Sums of squares for the interacting cluster chain

Each site n ∈ ℤ has a spin ½, with Pauli matrices Xₙ, Yₙ, Zₙ, and

H = Σₙ [−XₙZₙ₊₁Xₙ₊₂ − Zₙ + ZₙZₙ₊₁].

Bound the ground-state energy per site, e, by writing H as a constant plus squares.

Bounds are rounded outwards (lower ones down, upper ones up), but values after ≈ are rounded to the nearest. Gaps come from the printed numbers.

Term by term, e ≥ −3. Anticommuting terms do better: (−X₁Z₂X₃ + Z₁Z₂)² = 2, which leaves −Z₁, so e ≥ −1 − √2 ≥ −2.415.

A square A†A has a nonnegative mean, and a Pauli string's lies in [−1, 1]. Write ≃ for equality once summed over translates.
A = 7 − 3Z₁ + 5Z₁Z₂ − 5X₁Z₂X₃ has A†A = 108 − 42Z₁ − 30Z₂ + 70Z₁Z₂ − 70X₁Z₂X₃ ≃ 108 − 72Z₁ + 70Z₁Z₂ − 70X₁Z₂X₃.
The summand of H is then ≃ (1/72) A†A − 3/2 + (1/36) Z₁Z₂ − (1/36) X₁Z₂X₃, so e ≥ −3/2 − 1/36 − 1/36 = −14/9 ≈ −1.5556.

A better choice:
B = 4 − 2Z₃ + 2Z₂Z₃ + 2Z₃Z₄ − 3X₁Z₂X₃ has B†B = 37 − 8Z₂ − 16Z₃ − 8Z₄ + 16Z₂Z₃ + 16Z₃Z₄ + 8Z₂Z₄ − 24X₁Z₂X₃ ≃ 37 − 32Z₁ + 32Z₁Z₂ + 8Z₁Z₃ − 24X₁Z₂X₃.
C = 8 − 2Z₃ + 3Z₂Z₃ − 3Z₁Z₃ − 5X₃Z₄X₅ has C†C = 111 + 12Z₁ − 12Z₂ − 32Z₃ − 18Z₁Z₂ + 48Z₂Z₃ − 48Z₁Z₃ − 80X₃Z₄X₅ ≃ 111 − 32Z₁ + 30Z₁Z₂ − 48Z₁Z₃ − 80X₁Z₂X₃.
The summand of H is then ≃ (3/112) B†B + (1/224) C†C − 333/224 + (1/112) Z₁Z₂, so e ≥ −333/224 − 1/112 = −335/224 ≈ −1.4955.

A better choice:
D = 7 − Z₃ + 2Z₂Z₃ − 3Z₁Z₃ − 5X₃Z₄X₅ has D†D = 88 + 6Z₁ − 4Z₂ − 14Z₃ − 12Z₁Z₂ + 28Z₂Z₃ − 42Z₁Z₃ − 70X₃Z₄X₅ ≃ 88 − 12Z₁ + 16Z₁Z₂ − 42Z₁Z₃ − 70X₁Z₂X₃.
E = 9 − 3Z₂ − 4Z₃ + 5Z₂Z₃ + 2Z₃Z₄ − 6X₁Z₂X₃ has E†E = 171 − 94Z₂ − 102Z₃ − 16Z₄ + 114Z₂Z₃ + 36Z₃Z₄ + 36X₁X₃ + 20Z₂Z₄ − 108X₁Z₂X₃ − 12Z₂Z₃Z₄ ≃ 171 − 212Z₁ + 150Z₁Z₂ + 36X₁X₃ + 20Z₁Z₃ − 108X₁Z₂X₃ − 12Z₁Z₂Z₃.
F = 10 + 7Z₂ + Z₃ + 6Z₃Z₄ − 7X₁X₃ − 8X₁Z₂X₃ has F†F = 299 + 252Z₂ + 20Z₃ + 12Z₄ + 14Z₂Z₃ + 120Z₃Z₄ − 252X₁X₃ − 258X₁Z₂X₃ + 84Z₂Z₃Z₄ ≃ 299 + 284Z₁ + 134Z₁Z₂ − 252X₁X₃ − 258X₁Z₂X₃ + 84Z₁Z₂Z₃.
The summand of H is then ≃ 0.0026 D†D + 0.00565 E†E + 0.00081 F†F − 1.43714 − 0.00104 Z₁ + 0.00236 Z₁Z₂ + 0.00072 X₁X₃ − 0.0038 Z₁Z₃ + 0.00118 X₁Z₂X₃ − 0.00024 Z₁Z₂Z₃, so e ≥ −1.44648, after subtracting the sizes of the leftover strings.

Matrix-product states of bond dimension χ give e ≤ −1.209 (χ = 2), −1.252 (χ = 4), −1.259 (χ = 8) and −1.260 (χ = 16 to 32). From its unrounded means, the best has ⟨D†D⟩ = 15, ⟨E†E⟩ = 18.34 and ⟨F†F⟩ = 42. With their weights these contribute 0.039 + 0.104 + 0.034 = 0.177 to its excess of about 0.186 over −1.44648, and the leftover strings the rest. The best product state found has −1.125, which puts the correlation energy at about 0.135. Gaps to −1.260 below are fractions of that.

A semidefinite program finds the best squares built from all strings, of limited length, in a window of sites, with leftover terms of H bounded by their size:

most factors | most sites spanned | window | strings | e ≥ | gap | time
1 | 1 | 4 | 13 | −2.12501 | 641% | 0.01 s
1 | 1 | 12 | 37 | −2.12501 | 641% | 0.01 s
2 | 2 | 4 | 40 | −1.482 | 164% | 0.01 s
2 | 2 | 10 | 112 | −1.378 | 87% | 0.04 s
2 | 3 | 6 | 100 | −1.347 | 64% | 0.03 s
3 | 3 | 4 | 112 | −1.482 | 164% | 0.03 s
3 | 3 | 6 | 208 | −1.310 | 37% | 0.1 s
2 | 3 | 10 | 184 | −1.336 | 56% | 0.1 s
3 | 3 | 8 | 304 | −1.302 | 31% | 0.5 s
3 | 3 | 12 | 496 | −1.294 | 25% | 4 s
3 | 4 | 6 | 397 | −1.300 | 30% | 0.6 s
4 | 4 | 6 | 640 | −1.299 | 29% | 2 s

So −1.294 ≤ e ≤ −1.260. The lower bound comes from the row (3, 3, 12), by a separate certificate that is not printed.

uncertified mean | best row's optimum | trial state
XₙZₙ₊₁Xₙ₊₂ | 0.711 | 0.772
Zₙ | 0.211 | 0.226
ZₙZₙ₊₁ | −0.371 | −0.263
XₙXₙ₊₂ | 0.309 | 0.311
ZₙZₙ₊₂ | 0.467 | 0.285
ZₙZₙ₊₁Zₙ₊₂ | −0.075 | −0.101